Smearing bounds for an electron gas in two bands

Point charges Z fill space on a rigid background of charge density −3/(4πr_s³), with Coulomb forces, in Hartree units. We bound the ground-state energy per particle, ε, at r_s = 0.3, 1.5, 30 and 50.

Species | Fixed share | Z | Principal masses | Statistics
A | 0.5 | 1 | 1, 1, 2 | Fermi, six flavours
B | 0.5 | 1 | 2, 2, 4 | Fermi, two flavours

Bounds are rounded outwards (lower ones down, upper ones up), and each species' trial energy is rounded up. Gaps come from the printed numbers.

Following Lieb and Narnhofer, smear each charge over a radius R, with a share Q(y) of it within yR. By Newton's theorem that lowers the repulsion, and with the self-energies Z²α/R added the electrostatic energy is positive. Here α = (1 + ∫₀¹Q²/y² dy)/2. The background costs ZβR²/(2r_s³) more, with β = ∫₀¹y² dQ. The best R = r_s∛(Zα/β) bounds the potential energy by −cZ^(5/3)/r_s, where c = (3/2)∛(α²β).

(a) The density ∝ y(1 + y²)(1 − y²) has Q = 2y⁴ − y⁸, so Q²/y² = 4y⁶ − 4y¹⁰ + y¹⁴. Then 2α = 1 + 4/7 − 4/11 + 1/15 = 1472/1155, and β = 4/3 − 4/5 = 8/15. So ∛(α/β) = 1.061 and c ≤ 0.9008.

(b) The density ∝ y²(1 − y³)² has Q = (44/9)y⁵ − (55/9)y⁸ + (20/9)y¹¹, so Q²/y² = (1936/81)y⁸ − (4840/81)y¹¹ + (1595/27)y¹⁴ − (2200/81)y¹⁷ + (400/81)y²⁰. Then 2α = 1 + 1936/729 − 1210/243 + 319/81 − 1100/729 + 400/1701 = 6842/5103, and β = 220/63 − 44/9 + 220/117 = 44/91. So ∛(α/β) = 1.115 and c ≤ 0.9019.

(c) The density ∝ (1 + 3y)(1 − y)/y² has Q = y + y² − y³, so Q²/y² = 1 + 2y − y² − 2y³ + y⁴. Then 2α = 1 + 1 + 1 − 1/3 − 1/2 + 1/5 = 71/30, and β = 1/3 + 1/2 − 3/5 = 7/30. So ∛(α/β) = 1.718 and c ≤ 1.0332.

The uniform ball has α = β = 3/5 and c = 9/10, the best of these. Ideal Fermi seas, with the masses' geometric mean, bound the kinetic energy by (0.5 × 0.26560 + 0.5 × 0.27624)/r_s² = 0.27092/r_s². From above, fermions take the best of a Fermi sea, a polarized one and a polarized determinant of Gaussians on a bcc lattice. The species are either mixed but independent, or apart in neutral domains, and the table has each one's energy per particle.

r_s | 0.3 | 1.5 | 30 | 50
ε ≥, (a) | 0.007 | −0.4802 | −0.02973 | −0.01791
ε ≥, (b) | 0.003 | −0.4809 | −0.02977 | −0.01793
ε ≥, (c) | −0.434 | −0.5684 | −0.03414 | −0.02056
ε ≥, uniform balls | 0.010 | −0.4796 | −0.02970 | −0.01790
A mixed | 2.120 (sea) | −0.0482 (sea) | −0.01781 (crystal) | −0.01147 (crystal)
B mixed | 1.870 (sea) | −0.1171 (sea) | −0.01953 (crystal) | −0.01228 (crystal)
ε ≤, mixed | 1.995 | −0.0826 | −0.01867 | −0.01187
A apart | 3.637 (sea) | −0.0221 (sea) | −0.02151 (crystal) | −0.01404 (crystal)
B apart | 3.361 (sea) | −0.1073 (sea) | −0.02396 (crystal) | −0.01517 (crystal)
ε ≤, apart | 3.499 | −0.0647 | −0.02273 | −0.01460
best gap/(0.9/r_s) | 66% | 66% | 23% | 18%